The anatomy of a DQG certificate for SnF⁺ at 3.8 Å, (10e, 8o)

The bond is stretched from 1.90 to 3.8 Å. H is the Coulomb Hamiltonian of 10 electrons in the 8 natural orbitals of a ¹A₁ CASSCF/def2-SVP (core potential on Sn) solution, with 10 inner orbitals (5 a₁, 1 a₂, 2 b₁, 2 b₂) kept full. This finite model is defined by its integrals in double precision, and its lower bounds say nothing about the continuum.

Orbitals (C2v labels; main atomic weights; outer means beyond the valence shells):
1 (a₁): σ; Sn 5s 64%, F 2s 32%
2 (a₁): σ*; F 2s 66%, Sn 5s 32%
3 (b₁), 4 (b₂): F 2pπ
5 (a₁): σ; F 2p 53%, Sn 5p 46%
6 (a₁): σ*; Sn 5p 52%, F 2p 47%
7 (b₁), 8 (b₂): outer F pπ

The determinant Φ with occupations |22222000⟩ lies at −312.1608 hartree. E is H's lowest singlet eigenvalue, in millihartree (mEh) from there, and −E will be called the correlation energy. Which spin and symmetry blocks of the D, Q and G conditions carry the lower bound, and which squares hold its slack?

Energy bounds are rounded outwards (lower ones down, upper ones up). The gaps and percentages that follow come from the printed numbers, except the channels' shares in Φ and Ψ, which are rounded to add up to 100%.

⟨H⟩ is linear in the one- and two-electron density matrices (the moments), so its minimum under conditions that every state obeys is a lower bound, here certified in interval arithmetic. The minimizing moments are called the optimum. With annihilators a, occupations n = a†a and their total N, ⟨B†B⟩ ≥ 0 for any linear combination B of monomials aa (D), a†a† (Q) or a†a (G). For aaa (T1) or a†aa (T2), the three-electron terms cancel in ⟨B†B + BB†⟩ ≥ 0. T2′ is ⟨B†B + CC†⟩ ≥ 0, where C is of type a†aa and B adds single annihilators to it. The moments are spin-invariant, and obey the sum rules ⟨X(N − 10)⟩ = ⟨XS_z⟩ = 0 for X = 1 or a†a. So the 10 electrons form 15 singlet and 30 triplet pairs, and the 6 holes 6 and 9. The singlet operators are P(p,q) = (a_p↑a_q↓ + a_q↑a_p↓)/√2, P(p,p) = a_p↑a_p↓ and C(p,q) = (a†_p↑a_q↑ + a†_p↓a_q↓)/√2, and the triplets are represented by R(p,q) = a_p↑a_q↑ and M(p,q) = a†_p↑a_q↓. Each condition thus splits into a singlet and a triplet channel, which are matrices with a row for each operator.

Full CI (328 ¹A₁ functions) gives a state Ψ with the leading weights |22222000⟩ 0.605, |22220200⟩ 0.384, |22112011⟩ 0.0028, |22110211⟩ 0.0020, |22022020⟩ 0.0015, |22202002⟩ 0.0015 and occupations 2.000, 2.000, 1.990, 1.990, 1.222, 0.778, 0.011, 0.011. Ψ proves E ≤ −240.3348 and is numerically exact, so a lower bound's gap to that is its own slack. DQG gives E ≥ −244.28 in 0.2 s, a gap of 3.9452 mEh, or 1.6% of the correlation energy.

The multipliers found write H − L = Σ w B†B, with L the bound and w ≥ 0 in mEh, up to the sum rules and the spin average. So in Φ the squares add up to −L = 244.28 mEh. These are the largest, with the leading terms of each normalized B (all such details are uncertified).
block | terms of B that annihilate Φ | its other terms | w | ⟨B†B⟩ in Φ | product
G singlet A₁ | 0.64 C(3,7) + 0.64 C(4,8) − 0.19 C(5,6) + … | −0.18 C(6,5) − 0.13 C(1,1) + 0.12 C(3,3) + 0.12 C(4,4) + 0.08 C(7,3) + … | 2212 | 0.044 | 97.3
G singlet A₁ | 0.47 C(5,6) − 0.43 C(1,2) + 0.28 C(3,7) + … | 0.36 C(6,5) − 0.23 C(3,3) − 0.23 C(4,4) + 0.20 C(5,5) + 0.16 C(1,1) + … | 535 | 0.13 | 69.6
D singlet A₁ | 0.70 P(5,6) + 0.56 P(6,6) + … | 0.44 P(5,5) | 104 | 0.20 | 20.8
Q singlet A₁ | 0.58 P†(5,6) − 0.48 P†(5,5) + 0.37 P†(3,3) + … | −0.37 P†(6,6) + … | 99.9 | 0.14 | 14.0
That is 83% of the sum.

In Ψ they add up to the gap, and the bound would be exact if every B annihilated Ψ. These are the largest there.
block | terms of B that annihilate Φ | its other terms | w | ⟨B†B⟩ in Ψ | product
G triplet A₁ | 0.70 M(3,7) + 0.70 M(4,8) + … | −0.05 M(7,3) − 0.05 M(8,4) + 0.02 M(6,5) | 1169 | 0.00054 | 0.631
Q singlet A₁ | 0.67 P†(1,2) + 0.62 P†(2,2) + 0.36 P†(1,1) + … | 0.05 P†(6,6) + 0.02 P†(7,7) + 0.02 P†(8,8) | 2223 | 0.00021 | 0.467
D triplet A₁ | 0.71 R(3,7) + 0.71 R(4,8) | none above 0.01 | 2824 | 0.00013 | 0.367
D triplet A₁ | 0.71 R(3,7) − 0.71 R(4,8) | none above 0.01 | 1243 | 0.00029 | 0.360
That is 46% of the sum.

Each channel's share of those two sums, over all its squares before rounding, and the bound without it:
channel | rows | in Φ | in Ψ | E ≥ without it | factor on the gap
D singlet | 36 | 9% | 2% | −245.82 | ×1.39
D triplet | 28 | < 1% | 28% | −256.55 | ×4.11
Q singlet | 36 | 14% | 27% | −312.5 | ×18.3
Q triplet | 28 | < 1% | < 1% | −244.49 | ×1.05
G singlet | 64 | 69% | 24% | −664 | ×107
G triplet | 64 | 8% | 19% | −248.85 | ×2.16

Without the G singlet, the optimum violates G, for example on orbitals 3 [F 2pπ], 5 [σ], 6 [σ*] and 7 [outer F pπ]. Take B₁ = a†₆↓a₅↓, B₂ = a†₅↑a₆↑ and B₃ = a†₃↑a₇↑.
rounded mean of | Ψ | optimum
B₁†B₁ = n₅↓(1−n₆↓) = n₅↓ − n₅↓n₆↓ | 0.611 | 0.595
B₂†B₂ = (1−n₅↑)n₆↑ = n₆↑ − n₅↑n₆↑ | 0.389 | 0.405
B₃†B₃ = (1−n₃↑)n₇↑ = n₇↑ − n₃↑n₇↑ | 0.005 | 0.065
B₁†B₂ = a†₅↓a₆↓a†₅↑a₆↑ = a†₅↑a†₅↓a₆↓a₆↑ | −0.487 | −0.491
B₁†B₃ = a†₅↓a₆↓a†₃↑a₇↑ = −a†₃↑a†₅↓a₇↑a₆↓ | 0.009 | 0.149
B₂†B₃ = a†₆↑a₅↑a†₃↑a₇↑ = −a†₃↑a†₆↑a₇↑a₅↑ | −0.008 | 0.096
For B = B₁ + B₂ − B₃, the last column gives ⟨B†B⟩ = 0.595 + 0.405 + 0.065 − 2×0.491 − 2×0.149 − 2×0.096 = −0.407, against 0.029 in Ψ.

Without the Q singlet, the optimum violates Q, for example on orbital 3 [F 2pπ]. For B = a†₃↑a†₃↓, B†B = (1−n₃↑)(1−n₃↓) = 1 − n₃↑ − n₃↓ + n₃↑n₃↓ has the mean 0.003 in Ψ, but −0.078 in that optimum.

Without the D triplet, the optimum violates D, for example on orbitals 3 [F 2pπ] and 7 [outer F pπ]. For B = a₇↑a₃↑, B†B = n₃↑n₇↑ has the rounded mean 0.000 in Ψ, but −0.005 in that optimum.

Without the G triplet, the optimum violates G, for example on orbitals 3 [F 2pπ] and 7 [outer F pπ]. Take B₁ = a†₇↑a₃↓ and B₂ = a†₃↑a₇↓.
rounded mean of | Ψ | optimum
B₁†B₁ = n₃↓(1−n₇↑) = n₃↓ − n₃↓n₇↑ | 0.9922 | 0.9851
B₂†B₂ = (1−n₃↑)n₇↓ = n₇↓ − n₃↑n₇↓ | 0.0027 | 0.0028
B₁†B₂ = a†₃↓a₇↑a†₃↑a₇↓ = −a†₃↑a†₃↓a₇↓a₇↑ | 0.0505 | 0.0651
In the last column the cross term's size exceeds the Cauchy–Schwarz limit √(0.9851×0.0028) = 0.0525. For B = B₁ − 12B₂, ⟨B†B⟩ = 0.9851 + 144×0.0028 − 24×0.0651 = −0.1741, against 0.1690 in Ψ.

Without the D singlet, the optimum violates D, for example on orbitals 5 [σ], 6 [σ*] and 7 [outer F pπ]. Take B₁ = a₅↓a₅↑, B₂ = a₆↓a₆↑ and B₃ = a₇↓a₇↑.
rounded mean of | Ψ | optimum
B₁†B₁ = n₅↑n₅↓ | 0.611 | 0.609
B₂†B₂ = n₆↑n₆↓ | 0.389 | 0.383
B₃†B₃ = n₇↑n₇↓ | 0.003 | 0.002
B₁†B₂ = a†₅↑a†₅↓a₆↓a₆↑ | −0.487 | −0.458
B₁†B₃ = a†₅↑a†₅↓a₇↓a₇↑ | −0.001 | −0.033
B₂†B₃ = a†₆↑a†₆↓a₇↓a₇↑ | 0.001 | −0.015
For B = B₁ + B₂ + 2B₃, the last column gives ⟨B†B⟩ = 0.609 + 0.383 + 4×0.002 − 2×0.458 − 4×0.033 − 4×0.015 = −0.108, against 0.038 in Ψ.

Dropping a single symmetry block of G gives these lower bounds, and factors on the gap.
symmetry | rows | singlet | triplet
A₁ | 24 | −664 (×107) | −248.80 (×2.15)
A₂ | 8 | −246.06 (×1.45) | −244.67 (×1.10)
B₁ | 16 | −244.37 (×1.02) | −244.29 (×1.00)
B₂ | 16 | −244.37 (×1.02) | −244.29 (×1.00)

Adding three-index channels to DQG, one at a time:
added | rows | E ≥ | gap closed | seconds
T1 doublet | 168 | −242.157 | 54% | 0.5
T1 quartet | 56 | −244.07 | 5.3% | 0.4
T2′ doublet | 520 | −240.4612 | 97% | 2.1
T2′ quartet | 224 | −242.281 | 51% | 0.4
all four | 968 | −240.4203 | 98% | 2.8